Ground-state bootstrap of coupled anharmonic modes

On the whole of ℝ², with ħ = 1, H = ½(p_x² + p_y²) + V and
  V = x⁴ + y² + 0.1y⁴ + 2x²y − 0.5xy.
Bound the ground energy E₀ on both sides.

Bounds, including derived ones, are rounded outwards (lower ones down, upper ones up). Widths, growth factors and percentages come from the printed numbers, and keep two significant digits.

The partial derivatives of V are
  V_x = 4x³ + 4xy − 0.5y
  V_y = 0.4y³ + 2x² − 0.5x + 2y
Stationarity, ⟨[H, O]⟩ = 0, gives
  O = xp_x: ⟨p_x²⟩ = 4⟨x⁴⟩ + 4⟨x²y⟩ − 0.5⟨xy⟩
  O = yp_y: ⟨p_y²⟩ = 0.4⟨y⁴⟩ + 2⟨x²y⟩ − 0.5⟨xy⟩ + 2⟨y²⟩
  O = p_x: 4⟨x³⟩ + 4⟨xy⟩ − 0.5⟨y⟩ = 0
  O = p_y: 0.4⟨y³⟩ + 2⟨x²⟩ − 0.5⟨x⟩ + 2⟨y⟩ = 0
So E₀ = ⟨ε⟩, with ε = 3x⁴ + 0.3y⁴ + 5x²y − xy + 2y².

Every state has ⟨O†O⟩ ≥ 0, and the ground state also has ⟨O†[H, O]⟩ ≥ 0, as O cannot lower its energy. For O = ∂_x + W, with a polynomial W, these are ⟨P⟩ ≥ 0 and ⟨N⟩ ≥ 0, where
  P = xV_x + W² − W_x, N = ½V_xx − 2WV_x + 0.5|∇W|², and likewise in the other variables.

From below:
  O = ∂_x + 0.8x − 0.6y − 0.2x² − 0.1y²: P₁ = 4.04x⁴ + 0.04x²y² + 0.01y⁴ − 0.32x³ + 4.24x²y − 0.16xy² + 0.12y³ + 0.64x² − 1.46xy + 0.36y² + 0.4x − 0.8
  O = ∂_y − 0.1x + 1.2y + 1.1x² − 0.2y²: P₂ = 1.21x⁴ − 0.44x²y² + 0.44y⁴ − 0.22x³ + 4.64x²y + 0.04xy² − 0.48y³ + 0.01x² − 0.74xy + 3.44y² + 0.4y − 1.2
  ε − 0.5P₁ − 0.5P₂ = 0.375x⁴ + 0.2x²y² + 0.075y⁴ + 0.27x³ + 0.56x²y + 0.06xy² + 0.18y³ − 0.325x² + 0.1xy + 0.1y² − 0.2x − 0.2y + 1
This equals 0.78 + vᵀGv, where the positive pivots of G's Gaussian elimination show that it is a sum of squares:
  v = (y², x², y, x, 1), G = [0.075, 0.1, 0.09, 0.03, −0.103; 0.1, 0.375, 0.28, 0.135, −0.201; 0.09, 0.28, 0.306, 0.05, −0.1; 0.03, 0.135, 0.05, 0.077, −0.1; −0.103, −0.201, −0.1, −0.1, 0.22], pivots ≈ 0.075, 0.24, 0.092, 0.0017, 0.014
Hence E₀ ≥ 0.78.

From above:
  O = ∂_x + 3.8x − 0.3y: N₃ = −30.4x⁴ + 2.4x³y − 30.4x²y + 2.4xy² + 6x² + 3.8xy − 0.3y² + 2y + 7.265
  O = ∂_y − 0.3x + 2y: N₄ = 0.24xy³ − 1.6y⁴ + 1.2x³ − 8x²y − 0.3x² + 3.2xy − 7.4y² + 3.045
  −ε − 0.11N₃ − 0.26N₄ + 0.04V_x + 0.11V_y = 0.344x⁴ − 0.264x³y − 0.0624xy³ + 0.116y⁴ − 0.152x³ + 0.424x²y − 0.264xy² + 0.044y³ − 0.362x² − 0.09xy − 0.043y² − 0.055x − 0.02y − 1.59085
This equals −2.13 + vᵀGv:
  v = (y², xy, x², y, x, 1), G = [0.116, −0.0312, −0.0609, 0.022, −0.0234, −0.0828; −0.0312, 0.1218, −0.132, −0.1086, 0.114, 0.081; −0.0609, −0.132, 0.344, 0.098, −0.076, −0.253; 0.022, −0.1086, 0.098, 0.1226, −0.126, −0.01; −0.0234, 0.114, −0.076, −0.126, 0.144, −0.0275; −0.0828, 0.081, −0.253, −0.01, −0.0275, 0.53915], pivots ≈ 0.12, 0.11, 0.12, 0.020, 0.0052, 0.025
Hence E₀ ≤ 2.13.

Give weight 1 to x and y and weight 2 to each momentum. Both conditions, for all O up to a total weight, and stationarity, for products of two such O, form a semidefinite program in the moments. Its least and greatest ⟨H⟩ bound E₀, and its duals are checked exactly. The width between the bounds is relative to the zero-point energy, E₀ − min V ≈ 1.71.

constraints | free moments | lower | upper | width | seconds
⟨V⟩ with position moments only | 14 | −0.4749 | none | — | 0.02
weight 2, without ⟨O†[H, O]⟩ ≥ 0 | 11 | 0.88 | none | — | 0.03
weight 2 (8 operators) | 17 | 0.88 | 1.84 | 0.56 | 0.04
weight 3 (16 operators) | 35 | 1.2354 | 1.284 | 0.028 | 0.1
weight 4 (30 operators) | 52 | 1.239667 | 1.24014 | 2.8×10⁻⁴ | 0.6
weight 5 (50 operators) | 85 | 1.23969594 | 1.23969697 | 6.0×10⁻⁷ | 3
weight 6 (80 operators) | 115 | 1.23969605 | 1.23969606 | 5.8×10⁻⁹ | 11

Trial states give E₀ ≤ 1.325 (Hartree product) and E₀ ≤ 1.23969606 (44 oscillator states a variable). The bootstrap's upper bound passes the first at weight 3.

With constraints left out at weight 4, each bound's distance from the opposite end of the best interval, [1.23969605, 1.23969606], grows by the factor in brackets:

restriction | lower | upper
momenta appear in no product | 1.222 (×610) | 1.76 (×1200)
no O above weight 2 mixes variables | 1.2386 (×38) | 1.263 (×52)
⟨O†O⟩ only without momenta | 1.10 (×4800) | 1.261 (×48)
⟨O†[H, O]⟩ ≥ 0 only to weight 3, stationarity kept | 1.2359 (×130) | 1.280 (×91)
no O of weight 4 acts on y | 1.23904 (×23) | 1.2494 (×22)

The same constraints bound other means. The further columns are uncertified.

mean of | certified at weight 4 | a loose optimum at weight 2, without ⟨O†[H, O]⟩ ≥ 0 | Hartree product state
x | [−0.18935, −0.18856] | −0.21 | −0.068
y | [−0.38038, −0.37970] | −0.65 | −0.30
x² | [0.43161, 0.43234] | 0.82 | 0.34
y² | [0.52600, 0.52662] | 0.86 | 0.41
xy | [0.17471, 0.17539] | 0.43 | 0.020
x⁴ | [0.48783, 0.48874] | 0.82 | 0.30
p_x² | [0.79397, 0.79470] | 0.43 | 0.78

The covariance of x and y is in [0.1026, 0.1038], so they are correlated. A Gaussian with variances 0.31 and 0.32, centred at (−0.05, −0.27), gives E₀ ≤ 1.350, above the best upper bound by 6.5% of the zero-point energy. The harmonic approximation min V + ½Σω, with min V ≈ −0.475 and ω ≈ 1.17, 3.82, gives 2.02, which is provably too high.